Random isotopes in a harmonic triangular superlattice: the zero-point energy

Atoms of mass 1 on the infinite triangular superlattice (a triangular lattice with A on one of its three sublattices and B on the others) have one displacement x each. An A site (1/3 of all) has 6 AB bonds, and a B site has 3 AB bonds and 3 BB bonds. A bond costs ½K(x_i − x_j)², with K = 4 (AB) and 1 (BB). Independently, with probability 1/2, each B atom has its mass multiplied by 4.
Bound the quantum ground-state energy per atom, e, with ħ = 1.

Bounds and ranges, including those in percent, are rounded outwards (lower ends down, upper ends up). Gaps and other percentages come from the printed bounds.

Let ξ = 1 or 1/4 be the factor on a B atom's inverse mass, so that ξ_k = ⟨ξᵏ⟩ = 5/8, 17/32, 65/128, 257/512. With D the force-constant matrix in mass-weighted coordinates, e = ½ tr √D per atom. This is 2.034665 to 2.034720 if every ξ = 1, and 1.416674 to 1.416716 if every ξ = 1/4. It is jointly concave in the ξ's and, as a trace norm, jointly convex in their square roots. By Jensen's inequality, the uniform crystal with ξ = 5/8 gives e ≤ 1.77437, and that with ξ = 9/16 = ⟨√ξ⟩² gives e ≥ 1.72410. With Φ the force constants, D has the spectrum of D′ = √Φ M⁻¹ √Φ, which is linear in the ξ's. Raising one ξ lowers D′^(−1/2), and with it the slope of e in any other, so e is also concave in the probability. Two pure domains thus give e ≥ 1/2 × 2.034665 + 1/2 × 1.416674 ≥ 1.72566.

At most μ₀ = 1 mode per atom can have ω > 0. The moments μ_k = tr Dᵏ per atom are sums over closed walks on the atoms. Staying has the weight 24/m on A and 15/m on B, and stepping along a bond −K/m. Using one B atom j times brings a factor ξ_j:
μ₁ = 8 + 10ξ₁ = 57/4
μ₂ = 192 + 64ξ₁ + 150ξ₂ + 2ξ₁² = 9999/32
μ₃ = 4608 + 2304ξ₁ + 1440ξ₂ − 192ξ₁² + 2250ξ₃ + 90ξ₁ξ₂ = 1012539/128
μ₄ = 110592 + 73728ξ₁ + 49152ξ₂ + 1024ξ₁² + 28800ξ₃ − 7296ξ₁ξ₂ + 256ξ₁³ + 33750ξ₄ + 1800ξ₁ξ₃ + 902ξ₂² + 8ξ₁²ξ₂ = 109167327/512

Now 2e sums ω over the modes, and μ_k sums ω²ᵏ. By Hölder's inequality, e ≤ ½√(μ₀μ₁) ≤ 1.8875 and e ≥ ½√(μ₁³/μ₂) ≥ 1.5215. Polynomials that are nonnegative for ω ≥ 0 and have no odd power beyond ω, summed over the modes, do better:
(ω − 2)²(ω − 5)²(ω² + 14ω + 59) = ω⁶ − 68ω⁴ + 2211ω² − 6860ω + 5900 ≥ 0, so 13720e ≤ 5900μ₀ + 2211μ₁ − 68μ₂ + μ₃, or e ≤ 1.7544.
ω(ω − 3)²(ω − 5)²(79ω³ + 1264ω² + 7201ω + 15360) = 79ω⁸ − 5597ω⁶ + 145549ω⁴ − 2066175ω² + 3456000ω ≥ 0, so 6912000e ≥ 2066175μ₁ − 145549μ₂ + 5597μ₃ − 79μ₄, or e ≥ 1.6484.

Such polynomials with n double roots need the moments up to μ_2n, and the best roots are Gauss nodes. The moments are exact, from an expansion in the fluctuations of ξ with the listed number of terms.
n | μ_2n/μ_(2n−1) | terms | e ≥ | e ≤ | gap/upper bound | seconds from n − 1 to n
2 | 27.0 | 279 | 1.660 | 1.752 | 5.3% | 0.002
3 | 28.5 | 1457 | 1.698 | 1.734 | 2.1% | 0.003
4 | 29.4 | 6972 | 1.7164 | 1.7303 | 0.80% | 0.01
5 | 30.0 | 31602 | 1.7204 | 1.7287 | 0.48% | 0.05
6 | 30.5 | 138656 | 1.7225 | 1.7279 | 0.31% | 0.3
8 | 31.3 | 2559788 | 1.72477 | 1.72710 | 0.13% | 7
The moments haven't caught up with the lower bound from uniform crystals, and 1.72566 ≤ e ≤ 1.72710.

The random mixture lies at most 0.083% above two pure domains. At other probabilities, with n = 7 or the domains for the lower bound:
probability | μ₁ | μ₂ | e ≥ | e ≤ | excess over domains
0.1 | 17.25 | 388.84875 | 1.97286 (domains) | 1.97376 | at most 0.046%
0.25 | 16.125 | 360.16 | 1.88016 (domains) | 1.88150 | at most 0.071%
0.75 | 12.375 | 264.91 | 1.57117 (domains) | 1.57261 | at most 0.092%
0.9 | 11.25 | 236.44875 | 1.47847 (domains) | 1.47958 | at most 0.075%